Building the Kantorovich potential of three electrons on 7 sites of a triangular lattice

A finite lattice model has three electrons, at most one per site. Along two unit vectors at 60°, the sites are A (1,0), B (2,0), C (0,1), D (1,1), E (2,1), F (0,2), G (1,2):

   A B
  C D E
   F G

The Coulomb pair energy 60/r is rounded to w = 60, 35, 30 at squared distances r² = 1, 3, 4. The mean occupations are ρ = A 0.25, B 0.3, C 0.3, D 0.4, E 0.4, F 0.4, G 0.95. A plan is a mixture of configurations (lists of occupied sites) with these means, and V is the least mean repulsion of any plan. No quantum state with these occupations has less.

The pair energies are
   B  C  D  E  F  G
A 60 60 60 35 35 30
B    35 60 60 30 35
C       60 30 60 35
D          60 60 60
E             35 60
F                60

Given any potential u on the sites, call a configuration's repulsion minus its sum of u its net energy. If c is the lowest of the 35 net energies, averaging gives V ≥ c + Σ u_i ρ_i. Start from the Fermi–Amaldi potential, 2/3 of Σ_{j≠i} w_ij ρ_j, rounded: u = A 78, B 79, C 79, D 104, E 87, F 87, G 67. The lowest is AEF, with c = 105 − 78 − 87 − 87 = −147, so V ≥ −147 + 241.75 = 94.75.

If every lowest configuration has at most k electrons in a set S, but ρ(S) > k, raising u on S by δ gains δ(ρ(S) − k), until a fuller configuration ties. Each step scans many sets for an S with a large gain. It lists the configurations that are lowest, then one that ties with them soonest and its present net energy. A site written twice counts double, and is raised by 2δ.
1. S = DG has ρ = 1.35 but gets none from AEF. ADG has 2 there, at 150 − 78 − 104 − 67 = −99, so δ = 48/2 = 24. Now u = (78, 79, 79, 128, 87, 87, 91), c = −147, V ≥ 127.15.
2. S = EG has ρ = 1.35 but gets 1 from ADG, AEF, DEF. CEG has 2 there, at 125 − 79 − 87 − 91 = −132, so δ = 15. Now u = (78, 79, 79, 128, 102, 87, 106), c = −162, V ≥ 132.4.
3. S = FG has ρ = 1.35 but gets 1 from ADG, AEF, CEG, DEF. BFG has 2 there, at 125 − 79 − 87 − 106 = −147, so δ = 15. Now u = (78, 79, 79, 128, 102, 102, 121), c = −177, V ≥ 137.65.
4. S = BDEG has ρ = 2.05 but gets at most 2 from ADG, AEF, BFG, CEG, DEF. BDG has 3 there, at 155 − 79 − 128 − 121 = −173, so δ = 4. Now u = (78, 83, 79, 132, 106, 102, 125), c = −185, V ≥ 137.85.
5. S = CDFG has ρ = 2.05 but gets 2 from ADG, BDG, BFG, CEG, DEF. CDG has 3 there, at 155 − 79 − 132 − 125 = −181, so δ = 4. Now u = (78, 83, 83, 136, 106, 106, 129), c = −193, V ≥ 138.05.
6. S = DEFGG has ρ = 3.1 but gets 3 from ADG, BDG, BFG, CDG, CEG, DEF. DEG has 4 there, at 180 − 136 − 106 − 129 = −191, so δ = 2. Now u = (78, 83, 83, 138, 108, 108, 133), c = −199, V ≥ 138.25.

The lowest configurations can now be mixed into ρ, and such a plan attains the bound:
probability | configuration | repulsion | sum of u
0.3 | BFG | 30 + 35 + 60 = 125 | 324
0.3 | CEG | 30 + 35 + 60 = 125 | 324
0.25 | ADG | 60 + 30 + 60 = 150 | 349
0.05 | DEF | 60 + 60 + 35 = 155 | 354
0.05 | DEG | 60 + 60 + 60 = 180 | 379
0.05 | DFG | 60 + 60 + 60 = 180 | 379
Hence V = 0.3·125 + 0.3·125 + 0.25·150 + 0.05·155 + 0.05·180 + 0.05·180 = 138.25, which is 43.18 below the mean field, Σ_{i<j} w_ij ρ_i ρ_j ≈ 181.43. Relative to that 43.18, the gap was 101% initially, 26% after step 1, 1.4% after step 3 and 0.46% after step 5.

An error in the potential leaves the bound valid, at this price:
change | a lowest configuration | change in c | change in Σ u_i ρ_i | loss
u_G + 5 | ADG | −5 | 4.75 | 0.25
u_G − 5 | DEF | 0 | −4.75 | 4.75
u_D + 5 | ADG | −5 | 2 | 3
u_D − 5 | BFG | 0 | −2 | 2
u_E + 5 | CEG | −5 | 2 | 3
u_E − 5 | ADG | 0 | −2 | 2
u_F + 5 | BFG | −5 | 2 | 3
u_F − 5 | ADG | 0 | −2 | 2